Free energy of the Ising model with couplings of both signs in a field on the stacked checkerboard lattice with two types of bond

The infinite stacked checkerboard lattice has sites A and B in each cell (x,y,z). With a bare letter meaning cell 0, the bonds of type 1 are the translates of A–B, A–B(1,0,0), A–B(0,−1,0) and A–B(1,−1,0); those of type 2 are the translates of A–A(1,0,0), A–A(0,0,1), B–B(0,1,0) and B–B(0,0,1). Each site has a spin + or −, and δᵢⱼ is 1 for equal spins and 0 otherwise, while uᵢ is 1 for + and 0 for −. The Boltzmann weight has a factor (3/4)^δᵢⱼ for each bond of type 1, (3/2)^δᵢⱼ for each bond of type 2 and (5/2)^uᵢ for each site. Up to a shift of the energy's zero, that is H = −ΣJσᵢσⱼ − hΣσᵢ with βJ₁ = −0.144, βJ₂ = 0.203 and βh = 0.458. Z sums these weights on a box of N sites with free boundaries. Bound p = lim (ln Z)/N, which is −βf per site.

Bounds are rounded outwards (lower ones down, upper ones up), and the gaps between them come from the printed numbers.

Give the states +, − independent probabilities (10/11, 1/11) on A; (4/9, 5/9) on B. By Gibbs–Bogoliubov, p is at least any state's entropy plus its mean log weight, here 0.4958 + (10/11) ln(3/4) + 1.3409 ln(3/2) + (67/99) ln(5/2), so p ≥ 1.3980.

Order the sites by z, then y, then x, then letter, and write the weight as a product of one factor W per site, which depends on that site and on a few earlier ones, its shield. Summing over the last site turns its W into a number R(shield), and so on backwards, so each site multiplies Z by between min R and max R. Moving a positive factor from some sites in one W to their translates in another leaves p unchanged, and can make R more even. Each site is numbered 0, and its shield 1, 2, … is the first k of its list.
A: A(−1,0,0), B(1,−1,0), B(0,−1,0), A(0,0,−1), A(1,0,−1), B(2,−1,0), B(1,0,−1), B(0,0,−1), A(0,1,−1), A(2,0,−1), B(3,−1,0), B(1,1,−1), B(2,0,−1)
B: A, A(−1,0,0), B(0,−1,0), B(0,0,−1), B(0,1,−1), A(0,1,−1), A(−1,1,−1), B(−1,0,0), B(0,2,−1), A(0,2,−1), A(−1,2,−1), A(1,1,−1), A(−2,1,−1)

With nothing moved, only the sites that interact with site 0 matter.
A: W = (3/4)^(δ₀₂ + δ₀₃) · (3/2)^(δ₀₁ + δ₀₄) · (5/2)^u₀, so R(++++) = 533/128, R(+++−) = R(−+++) = 231/64, R(++−+) = R(+−++) = 159/32, R(+−−+) = 45/8 + 9/16 = 99/16, R(+−−−) = R(−−−+) = 147/32, R(−++−) = 117/32, R(−+−−) = R(−−+−) = 15/8 + 27/16 = 57/16, R(−−−−) = 241/64, and otherwise R = 63/16.
B: W = (3/4)^(δ₀₁ + δ₀₂) · (3/2)^(δ₀₃ + δ₀₄) · (5/2)^u₀, so R(++++) = 533/128, R(+++−) = R(++−+) = 231/64, R(++−−) = 117/32, R(+−++) = R(−+++) = 159/32, R(+−−−) = R(−+−−) = 15/8 + 27/16 = 57/16, R(−−++) = 45/8 + 9/16 = 99/16, R(−−+−) = R(−−−+) = 147/32, R(−−−−) = 241/64, and otherwise R = 63/16.
Hence 57/16 × 57/16 ≤ e^(2p) ≤ 99/16 × 99/16, and 1.270 ≤ p ≤ 1.823.

At k = 4, move factors from 1 of A to 0 of A; 4 of A to 0 of A; 2 of A to 0 of B; 2 of B to 0 of A; 3 of B to 0 of B and 4 of B to 0 of B.
A: W = (3/4)^(δ₀₂ + δ₀₃) · (3/2)^(δ₀₁ + δ₀₄) · (5/2)^u₀ · (5/4)^(2u₀ − u₁ − u₄) · (6/5)^(−u₀ + u₂), so R(++++) = 3.932, R(+++−) = R(−+++) = 4.077, R(++−+) = 4.795, R(++−−) = R(−+−+) = 4.596, R(+−++) = 3.996, R(+−+−) = R(−−++) = 2.930 + 0.900 = 3.830, R(+−−+) = 4.688 + 0.360 = 5.048, R(+−−−) = R(−−−+) = 4.581, R(−++−) = 4.897, R(−+−−) = 4.955, R(−−+−) = 4.129, R(−−−−) = 4.521.
B: W = (3/4)^(δ₀₁ + δ₀₂) · (3/2)^(δ₀₃ + δ₀₄) · (5/2)^u₀ · (5/6)^(u₀ − u₂) · (5/4)^(2u₀ − u₃ − u₄), so R(++++) = 3.932, R(+++−) = R(++−+) = 4.077, R(++−−) = 4.897, R(+−++) = 3.996, R(+−+−) = R(+−−+) = 2.930 + 0.900 = 3.830, R(+−−−) = 4.129, R(−+++) = 4.795, R(−++−) = R(−+−+) = 4.596, R(−+−−) = 4.955, R(−−++) = 4.688 + 0.360 = 5.048, R(−−+−) = R(−−−+) = 4.581, R(−−−−) = 4.521.
Hence, rounding outwards, 3.829 × 3.829 ≤ e^(2p) ≤ 5.048 × 5.048, and 1.342 ≤ p ≤ 1.619.

Next, arbitrary moved factors are optimized for each side separately, the lower one by a local search. The upper bound is then the Markov entropy decomposition, which replaces the entropy per site by that of a site given its shield. Gaps are relative to Δ = p − 1.2691, the gain over uniformly random states, which is 0.176 at the midpoint of the best bounds.
k | shield states | p ≥ | p ≤ | gap/Δ | time
4 | 32 | 1.409 | 1.504 | 54% | 0.1 s
5 | 64 | 1.415 | 1.485 | 40% | 0.2 s
6 | 128 | 1.419 | 1.477 | 33% | 0.2 s
7 | 256 | 1.424 | 1.473 | 28% | 0.3 s
9 | 1,024 | 1.428 | 1.462 | 19% | 0.9 s
11 | 4,096 | 1.430 | 1.459 | 16% | 4 s
13 | 16,384 | 1.433 | 1.458 | 14% | 32 s

The Bethe approximation, 1.4340, is not excluded by the bounds. At k = 7, the upper bound is 1.823 with nothing moved, 1.519 with one-site factors, 1.474 with pairs and 1.473 with triples, as with all factors.

The local distribution that attains the k = 13 upper bound has, uncertified, ⟨δᵢⱼ⟩ = 0.433 on type 1, ⟨δᵢⱼ⟩ = 0.709 on type 2 and ⟨uᵢ⟩ = 0.677, against 0.455, 0.670 and 0.677 in the product state. With the weight (5/2)^(uᵢ) changed to w^(uᵢ), the bounds on p are these.
w | product state ≥ | k = 7 ≥ | k = 7 ≤
4/3 | 1.034 | 1.046 | 1.100
5/3 | 1.154 | 1.170 | 1.224
2 | 1.258 | 1.278 | 1.331
5/2 | 1.398 | 1.424 | 1.473
3 | 1.539 | 1.559 | 1.598
4 | 1.776 | 1.789 | 1.812
6 | 2.130 | 2.1378 | 2.1467